Spectral gap of a quantum graph with 14 vertices and 19 wires

The wires are AD, CD, FJ, GI, HJ, IM, KN of length 1; AC, BE, BL, DG, EJ, EK of length 2; AB, CF, CG, FH, GH, IK of length 3. The Hamiltonian is −d²/dx², with ψ continuous and outgoing slopes that add up to zero at each vertex, so λ₁ = 0. Bound the gap λ₂. How far does it rise when two vertices are merged?

Bounds are rounded outwards (lower ones down, upper ones up). Percentages and ratios come from the printed bounds.

Cutting BL, IM or KN disconnects the graph, so rearrangement compares it only with an interval of the same length 37 (Nicaise): λ₂ ≥ π²/1369 ≥ 0.00720.

From above, take ψ linear on each wire, with A = 0, B = 9, C = −3, D = −2, E = 5, F = −4, G = −3, H = −4, I = −2, J = −2, K = 4, L = 12, M = −2, N = 4.

wire | ℓ | ∫ψ′² | ∫ψ | ∫ψ²
AB | 3 | 27 | 27/2 | 81
AC | 2 | 9/2 | −3 | 6
AD | 1 | 4 | −1 | 4/3
BE | 2 | 8 | 14 | 302/3
BL | 2 | 9/2 | 21 | 222
CD | 1 | 1 | −5/2 | 19/3
CF | 3 | 1/3 | −21/2 | 37
CG | 3 | 0 | −9 | 27
DG | 2 | 1/2 | −5 | 38/3
EJ | 2 | 49/2 | 3 | 38/3
EK | 2 | 1/2 | 9 | 122/3
FH | 3 | 0 | −12 | 48
FJ | 1 | 4 | −3 | 28/3
GH | 3 | 1/3 | −21/2 | 37
GI | 1 | 1 | −5/2 | 19/3
HJ | 1 | 4 | −3 | 28/3
IK | 3 | 12 | 3 | 12
IM | 1 | 0 | −2 | 4
KN | 1 | 0 | 4 | 16
all | 37 | 577/6 | 7/2 | 2068/3

With its mean removed, λ₂ ≤ (577/6)/(2068/3 − (7/2)²/37) = 42698/305917 ≤ 0.1396.

On all such functions, ∫ψ′² − 0.138∫ψ² has the diagonal (1.557, 1.011, 1.753, 2.316, 1.224, 1.345, 1.753, 1.345, 2.103, 2.316, 1.557, 0.408, 0.954, 0.954) and the off-diagonals −1.023 for ℓ = 1, −0.546 for ℓ = 2 and −0.4023 for ℓ = 3. Of its pivots 1.56, 0.907, 1.54, 0.252, 0.667, 0.483, −10.8, 1.39, 2.17, 0.743, 1.24, 0.033, 0.117, 0.0086, one is negative, so these functions' gap exceeds 0.138. The rest of a general ψ vanishes at the vertices, adds its energy without a cross term, and costs at least π²/9. By Cauchy–Schwarz, 1/λ₂ ≤ 1/0.138 + 9/π², so λ₂ ≥ 0.1225. Dividing the wires into equal elements, the same two arguments give:

length | nodes | lower | upper | width/upper | time
1 | 32 | 0.1299 | 0.1317 | 1.4% | 2 ms
1/2 | 69 | 0.13017 | 0.13061 | 0.34% | 4 ms
1/4 | 143 | 0.13022 | 0.13034 | 0.092% | 10 ms
1/8 | 291 | 0.130242 | 0.130270 | 0.021% | 70 ms

On a wire of length ℓ, a solution of energy k² is fixed by its end values, which allows an exact count. The number of levels below k² is Σ⌊kℓ/π⌋ plus the number of negative Gaussian pivots of the vertex matrix with diagonal Σ cot kℓ and off-diagonals −1/sin kℓ.

Here every kℓ is below π, so only the pivots count.

k | pivots, A to N | count
0.36089 | 4.32, 2.51, 4.25, 0.703, 1.84, 1.23, −33.5, 3.84, 6.00, 2.08, 3.43, 0.085, 0.322, 0.00063 | 1
0.3609 | 4.32, 2.51, 4.25, 0.703, 1.84, 1.23, −33.6, 3.84, 6.00, 2.08, 3.43, 0.085, 0.321, −0.00022 | 2

The count alone gives 0.1302415 ≤ λ₂ ≤ 0.1302489, and its lower bound is 18 times the first one. The elements' best lower bound is sharper, so in all 0.130242 ≤ λ₂ ≤ 0.1302489.

Merging is one constraint, so the new gap lies between λ₂ and λ₃. The same count gives λ₃ ≤ 0.1513, and is repeated for seven of the 91 pairs, starting where the trial ψ differs most.

merged | trial ψ at its vertices | new λ₂ ≥ | new λ₂ ≤ | change of midpoint
F with L | −4, 12 | 0.14871 | 0.14872 | +14%
B with D | 9, −2 | 0.15116 | 0.15117 | +16%
K with L | 4, 12 | 0.13415 | 0.13416 | +3.0%
I with K | −2, 4 | 0.13887 | 0.13888 | +6.6%
B with E | 9, 5 | 0.13493 | 0.13494 | +3.6%
H with I | −4, −2 | 0.13130 | 0.13131 | +0.81%
G with H | −3, −4 | 0.13046 | 0.13047 | +0.17%

Among these, the largest rise is 16%, for B with D.